Six impenetrable particles of unequal masses

Point particles of masses 3, 2, 2, 3, 2 and 3 keep that order in a hard box of length 1. H = −Σ(1/mᵢ)∂ᵢ², and ψ vanishes at every contact, so this is a billiard in a 6-simplex. Bound its ground energy E, in units of π².

Bounds are rounded outwards (lower ones down, upper ones up). Percentages come from the printed bounds.

Equal masses m are free fermions with E = 91/m, and adding mass lowers E, so 91/3 ≤ E ≤ 91/2.

Let s₀, …, s₆ be the gaps. Their product φ is positive, and its local energy Hφ/φ, whose minimum is a lower bound (Barta), is 2/(3s₀s₁) + 1/(s₁s₂) + 1/(s₂s₃) + 2/(3s₃s₄) + 1/(s₄s₅) + 2/(3s₅s₆). Apply AM–GM with the weights (8, 7, 8, 6, 7, 8)/44. The resulting monomial is least at s = (8, 15, 15, 14, 13, 15, 8)/88, so π²E ≥ 8×44³/(8¹⁶·13¹³·14²⁸·15⁴⁵·16⁸·18⁶·24¹⁶)^(1/44), or E ≥ 22.77.

Dropping the kinetic energy of every (k + 1)-th particle turns it into a wall that may stand anywhere. A block between walls costs e/length², and by Hölder the blocks together cost at least (Σ∛e)³. Unequal blocks are triangles and tetrahedra, certified by finite elements. Their e and all cube roots are rounded down.

k | frozen particles | blocks' masses and e | cost
1 | 1, 3, 5 | (2) 1/2; (3) 1/3; (3) 1/3 | (0.793 + 0.693 + 0.693)³ ≥ 10.34
1 | 2, 4, 6 | (3) 1/3; (2) 1/2; (2) 1/2 | (0.693 + 0.793 + 0.793)³ ≥ 11.83
2 | 1, 4 | (2, 2) 5/2; (2, 3) 2.062 | (1.357 + 1.272)³ ≥ 18.17
2 | 2, 5 | (3) 1/3; (2, 3) 2.062; (3) 1/3 | (0.693 + 1.272 + 0.693)³ ≥ 18.77
2 | 3, 6 | (3, 2) 2.062; (3, 2) 2.062 | (1.272 + 1.272)³ ≥ 16.46
3 | 1, 5 | (2, 2, 3) 6.125; (3) 1/3 | (1.829 + 0.693)³ ≥ 16.04
3 | 2, 6 | (3) 1/3; (2, 3, 2) 6.265 | (0.693 + 1.843)³ ≥ 16.30
3 | 3 | (3, 2) 2.062; (3, 2, 3) 5.325 | (1.272 + 1.746)³ ≥ 27.48
3 | 4 | (3, 2, 2) 6.125; (2, 3) 2.062 | (1.829 + 1.272)³ ≥ 29.81

Each particle moves in k of its k + 1 rows, so E ≥ 10.34 + 11.83 ≥ 22.17, E ≥ (18.17 + 18.77 + 16.46)/2 ≥ 26.70 and E ≥ (16.04 + 16.30 + 27.48 + 29.81)/3 ≥ 29.87. From above, try Πsᵃ, with a power a for each gap.

gap | adjacent Σ1/m | a | Σ(1/m)/(2a − 1) | mean s
s₀ | 1/3 | 5/4 | 2/9 | 3.5/27.5 = 0.127
s₁ | 1/3 + 1/2 = 5/6 | 3/2 | 5/12 | 4/27.5 = 0.145
s₂ | 1/2 + 1/2 = 1 | 7/4 | 2/5 | 4.5/27.5 = 0.164
s₃ | 1/2 + 1/3 = 5/6 | 3/2 | 5/12 | 4/27.5 = 0.145
s₄ | 1/3 + 1/2 = 5/6 | 3/2 | 5/12 | 4/27.5 = 0.145
s₅ | 1/2 + 1/3 = 5/6 | 3/2 | 5/12 | 4/27.5 = 0.145
s₆ | 1/3 | 5/4 | 2/9 | 3.5/27.5 = 0.127

With Σ(2a + 1) = 27.5 and the fourth column's sum, Dirichlet's integral gives π²E ≤ 26.5×25.5×(113/45)/4. A polynomial factor improves on it:

degree | terms | E ≤ | excess over 30.33 | time
0 | 1 | 42.99 | 42% | 5 ms
1 | 7 | 42.28 | 39% | 5 ms
2 | 28 | 39.69 | 31% | 6 ms
3 | 84 | 38.93 | 28% | 10 ms

So 30.33 ≤ E ≤ 38.93, where the lower bound is the equal-mass one, which no later step beats. The last trial state has the mean gaps (0.112, 0.152, 0.164, 0.154, 0.153, 0.152, 0.113).